The quadrupole polarizability of a confined Coulomb centre, in two dimensions

One particle moves in the 2D continuum with H = −½∇² + V and V = 3/(1 − r)² − (3/2)/(r(1 − r)) for r < 1, with a hard wall at r = 1. The positive function ψ = (1 − r)³ solves Hψ = Eψ with E = 0, and so is the ground state. For W = r² cos 2φ, bound α = 2⟨Wψ|(H − E)⁻¹|Wψ⟩/⟨ψ|ψ⟩ from both sides, using only averages in ψ. Bounds are rounded outwards. Widths are taken from the printed bounds; other table entries, intermediate steps and diagnostics use unrounded values.

As an exception, percentages come from the printed numbers.

The density ψ² has ⟨r²⟩ = 1/15, ⟨r³⟩ = 4/165, ⟨r⁴⟩ = 1/99, ⟨r⁵⟩ = 2/429 and ⟨r⁶⟩ = 1/429. With u = rψ′/ψ, ⟨u²r²⟩ = 2/5, ⟨u²r³⟩ = 12/55 and ⟨u²r⁴⟩ = 7/55, and by parts ⟨2urᵏ⟩ = −(k + 2)⟨rᵏ⟩. The angular factor Y = cos 2φ has mean square 1/2, and −r²∇²Y = 4Y.

For a trial response Fψ, the energy above E is ½⟨|∇F|²⟩, so Hylleraas's principle reads α ≥ ⟨4FW − |∇F|²⟩. With F = f(r)Y this is (1/2)⟨4fr² − f′² − 4f²/r²⟩. The best multiple of r² gives Kirkwood's α ≥ (1/2)×(2/99)²/(8/15) = 5/13068 ≈ 0.0003826. Adding r³ gives the matrix [8/15, 8/33; 8/33, 13/99] and source v = (2/99, 4/429), so f = 125r²/3588 + 2r³/299 and α ≥ (1/2)×(1769/2308878) = 1769/4617756 ≈ 0.00038308.

From above, take any flow J that carries the induced charge, −∇·(ψ²J) = 2ψ²W. Then ⟨4FW − |∇F|²⟩ = ⟨|J|² − |J − ∇F|²⟩, so α ≤ ⟨|J|²⟩ (Thomson's principle), with no need for a gap. For J = aY r̂ + br∇Y, any a(r) fixes 4b = 2r³ + ra′ + (1 + 2u)a, and α ≤ (1/2)⟨a² + 4b²⟩. A purely angular flow gives α ≤ (1/2)⟨r⁶⟩ = 1/858 ≈ 0.001166. For a = cr, the bound is (1/8)[4/429 − 2×(8/99)c + Bc²], with B = 4×(2/5) − 8×(1/15) = 16/15. At c = 5/66 it is α ≤ 17/42471 ≈ 0.0004003. Two terms have B = [16/15, 28/55; 28/55, 137/495] and the source 4v, so a = 1345r/14352 − 45r²/1196 and α ≤ 7283/18471024 ≈ 0.00039430.

With n terms on each side (powers 2, 3, 4, 5, … in f, and one lower in a):
n | ms | α ≥ | α ≤ | width/α
1 | 0.4 | 0.000382 | 0.000401 | 4.9%
2 | 0.6 | 0.000383 | 0.000395 | 3.1%
3 | 1 | 205/532818 | 205/532818 | 0

The bounds meet, so J = ∇F and α is exact. Kirkwood's value, 5/13068, is 0.55% too low. Read backwards with the last row, Unsöld's α ≤ 2⟨W²⟩/Δ limits the gap Δ from E to this channel's spectrum to at most 26.26.